Temple's inequality for a quadratic-plus-sextic potential in three dimensions

(a) A particle in three dimensions has H = −∇² + V with V = r⁶/2 + 2r² (ħ²/2m = 1). E₀ is its lowest energy. Enclose E₀ from the mean and variance of H in simple states, with a proved bound on the next level.
(b) As in (a), with V = r⁶ + 2r².
(c) As in (a), with V = 4r⁶ + 2r².

Bounds are rounded outwards (lower ones down, upper ones up), and energy variances are rounded up. Gaps and percentages come from the rounded numbers as printed.

(a) The ground state has no node, so work among radial states. Here ∇²ψ = ψ″ + 2ψ′/r, with weight r².

Let E₁ be the next level in this sector. The harmonic potential V₀ = 4r² has levels eₙ = 2(4n + 3). Since
  V − V₀ + 8/5 = r⁶/2 − 2r² + 8/5 = (1/2)r²(r² − 1)² + (r² − 5/4)² + 3/80 ≥ 0
min–max gives E₁ ≥ 14 − 8/5 = 62/5.

If E₁ ≥ ρ, then (H − E₀)(H − ρ) ≥ 0, so a state of mean energy η < ρ and variance σ² gives Temple's bounds η − σ²/(ρ − η) ≤ E₀ ≤ η. Take ρ = 62/5.

For ψ = φ = e^(−5r²/4), (H − 15/2)ψ = (r⁶/2 − 17r²/4)φ. Averaging over the normalized φ², ⟨rⁿ⁺²⟩/⟨rⁿ⟩ = (n + 3)/5, so ⟨r²⟩ = 3/5, ⟨r⁴⟩ = 3/5, ⟨r⁶⟩ = 21/25, ⟨r⁸⟩ = 189/125 and ⟨r¹²⟩ = 27027/3125. Then
  (ψ, (H − 15/2)ψ) = ⟨r⁶/2 − 17r²/4⟩ = 21/50 − 51/20 = −213/100
  ‖(H − 15/2)ψ‖² = ⟨r¹²/4 − 17r⁸/4 + 289r⁴/16⟩ = 27027/12500 − 3213/500 + 867/80 = 328683/50000
so η = 15/2 − 213/100 = 537/100 and σ² = 328683/50000 − (213/100)² < 2.04. Thus E₀ ≥ 537/100 − 2.04/(62/5 − 537/100) > 5.079.

So 5.079 ≤ E₀ ≤ 5.370, a gap of 5.6% of the zero-point energy. Numerically (uncertified) E₀ ≈ 5.2100. On the same scale the lower bound misses it by 2.5%, and the upper by 3.1%. By Eckart's inequality this state has a squared overlap of at least (ρ − η)/(ρ − E₀) ≥ (703/100)/(62/5 − 5.079) ≥ 0.96 with the true one.

(b) The harmonic potential V₀ = 9r² has levels eₙ = 3(4n + 3). Since
  V − V₀ + 43/6 = r⁶ − 7r² + 43/6 = r²(r² − 3/2)² + 3(r² − 37/24)² + 7/192 ≥ 0
min–max gives E₁ ≥ 21 − 43/6 = 83/6.

Take ρ = 83/6.

For ψ = φ = e^(−5r²/4), (H − 15/2)ψ = (r⁶ − 17r²/4)φ. Averaging over the normalized φ², ⟨rⁿ⁺²⟩/⟨rⁿ⟩ = (n + 3)/5, so ⟨r²⟩ = 3/5, ⟨r⁴⟩ = 3/5, ⟨r⁶⟩ = 21/25, ⟨r⁸⟩ = 189/125 and ⟨r¹²⟩ = 27027/3125. Then
  (ψ, (H − 15/2)ψ) = ⟨r⁶ − 17r²/4⟩ = 21/25 − 51/20 = −171/100
  ‖(H − 15/2)ψ‖² = ⟨r¹² − 17r⁸/2 + 289r⁴/16⟩ = 27027/3125 − 3213/250 + 867/80 = 331707/50000
so η = 15/2 − 171/100 = 579/100 and σ² = 331707/50000 − (171/100)² < 3.72. Thus E₀ ≥ 579/100 − 3.72/(83/6 − 579/100) > 5.32.

So 5.32 ≤ E₀ ≤ 5.79, a gap of 8.3% of the zero-point energy. Numerically (uncertified) E₀ ≈ 5.685. On the same scale the lower bound misses it by 6.4%, and the upper by 1.8%. By Eckart's inequality this state has a squared overlap of at least (ρ − η)/(ρ − E₀) ≥ (2413/300)/(83/6 − 5.32) ≥ 0.944 with the true one.

(c) The harmonic potential V₀ = 16r² has levels eₙ = 4(4n + 3). Since
  V − V₀ + 81/8 = 4r⁶ − 14r² + 81/8 = 4r²(r² − 1)² + 8(r² − 9/8)² ≥ 0
min–max gives E₁ ≥ 28 − 81/8 = 143/8.

Take ρ = 143/8.

For ψ = φ = e^(−2r²), (H − 12)ψ = (4r⁶ − 14r²)φ. Averaging over the normalized φ², ⟨rⁿ⁺²⟩/⟨rⁿ⟩ = (n + 3)/8, so ⟨r²⟩ = 3/8, ⟨r⁴⟩ = 15/64, ⟨r⁶⟩ = 105/512, ⟨r⁸⟩ = 945/4096 and ⟨r¹²⟩ = 135135/262144. Then
  (ψ, (H − 12)ψ) = ⟨4r⁶ − 14r²⟩ = 105/128 − 21/4 = −567/128
  ‖(H − 12)ψ‖² = ⟨16r¹² − 112r⁸ + 196r⁴⟩ = 135135/16384 − 6615/256 + 735/16 = 464415/16384
so η = 12 − 567/128 = 969/128 and σ² = 464415/16384 − (567/128)² < 8.73. Thus E₀ ≥ 969/128 − 8.73/(143/8 − 969/128) > 6.72.

So 6.72 ≤ E₀ ≤ 7.58, a gap of 12% of the zero-point energy. Numerically (uncertified) E₀ ≈ 7.118. On the same scale the lower bound misses it by 5.6%, and the upper by 6.5%. By Eckart's inequality this state has a squared overlap of at least (ρ − η)/(ρ − E₀) ≥ (1319/128)/(143/8 − 6.72) ≥ 0.923 with the true one.